Bounds on the charge gap of a C₁₄H₁₂ hydrocarbon with two hexagons in the Hubbard model

The molecule is C₁₄H₁₂, with the SMILES C=C1C=CC(=C2C=CC(=C)C=C2)C=C1. Its 14 carbons, numbered in that order, have one π orbital each, and the 15 bonds are 1–2–…–10, 11–12, 13–14, 2–14, 5–13, 6–12 and 9–11. The Hamiltonian is H = −Σ tᵢⱼhᵢⱼ + U Σ nᵢ↑nᵢ↓, where hᵢⱼ = Σσ (c†ᵢσ cⱼσ + h.c.) hops along a bond. The hopping tᵢⱼ is 1.1 on 1–2, 3–4, 5–6, 7–8, 9–10, 11–12 and 13–14, and 0.9 on the other bonds, with U = 8.

E(N) is the lowest energy of this finite lattice model with N π electrons and any spin. We bound Δ = E(15) + E(13) − 2E(14), the model's ionization energy less its electron affinity.

Bounds are rounded outwards (lower ones down, upper ones up). Differences and percentages come from the printed numbers.

The Hückel levels are ±2.2759, ±1.9928, ±1.5455, ±1.1000 (twice), ±0.9664 and ±0.2378, so 14 free electrons close a shell below a gap of 0.4756. Atom by atom, the frontier orbitals are (0.47, 0.10, −0.27, −0.14, 0.29, 0.29, −0.14, −0.27, 0.10, 0.47, −0.27, −0.14, −0.14, −0.27) at −0.2378 and (0.47, −0.10, −0.27, 0.14, 0.29, −0.29, −0.14, 0.27, 0.10, −0.47, 0.27, −0.14, 0.14, −0.27) at 0.2378. The graph is bipartite, so particle–hole symmetry gives E(15) = E(13) + 8.

energy | N = 13 | N = 14 | N = 15 | second difference
free electrons | −18.1990 | −18.4368 | −18.1990 | 0.4756
least interaction energy | 0 | 0 | 8 | 8
best determinant found (upper bounds) | −4.701 | −3.667 | 3.299 | 5.932
matrix-product state (upper bounds) | −6.696 | −4.989 | 1.304 | 4.586

To prove Δ > 0, lower bounds on E(13) and E(15) must add up to more than 2×(−4.989) = −9.978. For each N we minimize ⟨H⟩ over moments for which ⟨A†B⟩ is a positive semidefinite matrix and ⟨A†(Σnᵢ − N)⟩ = 0, averaging over the eight permutations of the atoms that preserve H, and verify the dual solution in interval arithmetic. For N = 13 and 15 every multiplet has a member with total Sᶻ = ½, so that is fixed too. Rung 0 draws A and B from 1, cᵢσ, nᵢ, nᵢ↑nᵢ↓, cᵢ↑cᵢ↓ and the spins Sᵢ, and each later rung adds a family, all together with adjoints, spin-rotated images and i ↔ j.

rung | added | most moments | seconds | E(13) ≥ | E(14) ≥ | E(15) ≥ | Δ ≥ | Δ ≤
0 | – | 358 | 0.8 | −18.199 | −18.437 | −10.199 | −18.420 | 31.482
1 | nᵢ↓cᵢ↑ on the 14 atoms | 512 | 1.0 | −8.717 | −6.363 | −0.717 | 0.544 | 7.334
2 | Sᶻᵢcⱼ↑ + S⁻ᵢcⱼ↓ on the 15 bonds | 1048 | 4.0 | −7.765 | −5.593 | 0.235 | 2.448 | 5.794
3 | Sᶻᵢcₖ↑ + S⁻ᵢcₖ↓ on the 20 pairs i, k two bonds apart | 2174 | 22 | −7.481 | −5.259 | 0.519 | 3.016 | 5.126
4 | S⁺ᵢcⱼ↓ on the 15 bonds | 3411 | 91 | −7.455 | −5.259 | 0.545 | 3.068 | 5.126
5 | c†ᵢσ cⱼσ′ and cᵢσ cⱼσ′ on the 15 bonds | 4089 | 118 | −7.431 | −5.255 | 0.569 | 3.116 | 5.118
6 | Sᵢ×Sⱼ on the 15 bonds | 4313 | 129 | −7.428 | −5.235 | 0.572 | 3.122 | 5.078

Rung 1 is the first to prove Δ > 0. By the last, 14 electrons are favoured over both 13 and 15 for every chemical potential between −4.989 + 7.428 = 2.439 and 0.572 + 4.989 = 5.561. From rung 1 on, the interaction provably widens the free gap of 0.4756. Rung 2 shows that the determinants' 5.932 is too high. The last brackets on the three energies are 0.732, 0.246 and 0.732 wide, which makes that on Δ 1.956 wide, or 43% of the trial states' |Δ|.

Rung 3 gives these bounds when it is told less about the sector.

rung 3 with | E(13) ≥ | E(14) ≥ | E(15) ≥ | Δ ≥ | Δ ≤
no condition on Sᶻ | −7.500 | −5.259 | 0.500 | 2.978 | 5.126
only ⟨Σnᵢ⟩ = N | −7.500 | −5.259 | 0.500 | 2.978 | 5.126

These are some of the last rung's uncertified moments, with the symmetry-averaged trial states' in brackets.

moment | N = 13 | N = 14 | N = 15
⟨n₁⟩ | 0.964 (0.972) | 1.000 (1.000) | 1.036 (1.028)
⟨n₂⟩ | 0.920 (0.944) | 1.000 (1.000) | 1.081 (1.056)
⟨n₃⟩ | 0.935 (0.944) | 1.000 (1.000) | 1.065 (1.056)
⟨n₄⟩ | 0.931 (0.929) | 1.000 (1.000) | 1.069 (1.071)
⟨n₅⟩ | 0.885 (0.838) | 1.000 (1.000) | 1.115 (1.162)
Σ⟨nᵢ↑nᵢ↓⟩ | 0.473 (0.491) | 0.581 (0.554) | 1.474 (1.491)

For other values of U rung 3 gives:

U | E(13) | E(14) | E(15) | Δ ≥ | trial Δ | Δ ≤
1 | [−15.505, −15.442] | [−15.263, −15.206] | [−14.505, −14.442] | 0.402 | 0.528 | 0.642
2 | [−13.367, −13.164] | [−12.684, −12.516] | [−11.367, −11.164] | 0.298 | 0.704 | 1.040
4 | [−10.416, −9.902] | [−8.988, −8.667] | [−6.416, −5.902] | 0.502 | 1.530 | 2.172
16 | [−5.368, −4.572] | [−2.735, −2.607] | [10.632, 11.428] | 10.478 | 12.070 | 12.326